Two spinless fermions in a double well, in one dimension

Two spinless fermions (ħ = m = 1) move in the continuum on the whole line, in the potential v(x) = −4 exp(−(x + 1.5)²) − 4 exp(−(x − 1.5)²). They have the Rydberg-dressed repulsion w(r) = 1/[1 + r⁶]. E is the lowest level, and E′ the second level.

Bounds, including those on v and orbital energies, are rounded outwards (lower ones down, upper ones up). Gaps come from the printed numbers.

Cutting the line at ±8 with Neumann conditions can only lower E, and v ≥ −0.001 outside. With one or two particles out there, their repulsion dropped and the rest bounded as below, the energy is at least −2.814 − 0.001 = −2.815 or −2 × 0.001 = −0.002. So a lower bound for |x| < 8 holds on the whole line, up to −2.815.

Inside the cuts, orbitals 1 to 4 have energies of at least −2.8137, −2.7541, −1.0055, −0.5867. Dropping w gives E ≥ −2.8137 − 2.7541 = −5.5678.

A preliminary trial state gives E ≤ −5.55. Bazley's inequality w ≥ P[P(w + c)⁻¹P]⁻¹P − c holds for any projection P and shift c > 0. If P keeps the orbital products with energy under the cutoff −5.55 + c, all others stay at or above −5.55, and a finite matrix gives the bound. For the orbitals (1,2) alone, ⟨w⟩ ≈ 0.4184 − 0.4079 ≈ 0.0105 would become 1/0.6627 − 1.5 ≈ 0.0090 at c = 1.5. The cutoff −4.05 keeps one state and gives −5.559. The final trial state's main configurations in the first eight orbitals have these uncertified weights.
orbitals | energy | in that matrix's lowest state | in the final trial state
(1,2) | −2.8137 − 2.7541 = −5.5678 | 1.0000 | 0.9997
all others | – | under 0.0005 | 0.0003

Rayleigh–Ritz with walls at ±8 gives upper bounds, and gaps are relative to w's effect, 0.00979.
c | cutoff | Neumann states | lower | upper | gap | time
1.5 | −4.05 | 1 | −5.5588 | −5.5572 | 16% | 20 ms
2 | −3.55 | 3 | −5.55847 | −5.55765 | 8.4% | 20 ms
3 | −2.55 | 11 | −5.55825 | −5.55769 | 5.7% | 20 ms
5 | −0.55 | 29 | −5.55808 | −5.55786 | 2.2% | 20 ms
10 | 4.45 | 129 | −5.558029 | −5.558012 | 0.17% | 40 ms
So −5.558029 ≤ E ≤ −5.558012. Removing one particle leaves one particle in [−2.81366, −2.81365], costing 2.744352 to 2.744379.

The same method encloses the other states.
state | bound without w (inside the cuts) | main orbitals and weight | lower | upper | minus E
second level | −3.8192 | (1,3), 90% | −3.686218 | −3.686203 | [1.871794, 1.871826]
third level | −3.7596 | (2,3), 87% | −3.606561 | −3.606544 | [1.951451, 1.951485]

Other repulsions give:
w | E | E′ − E
0.1/[1 + r⁶] | [−5.56667, −5.56666] | [1.76709, 1.76711]
0.25/[1 + r⁶] | [−5.56515, −5.56514] | [1.79169, 1.79172]
0.5/[1 + r⁶] | [−5.56269, −5.56267] | [1.82529, 1.82533]
1.5/[1 + r⁶] | [−5.55367, −5.55366] | [1.90099, 1.90103]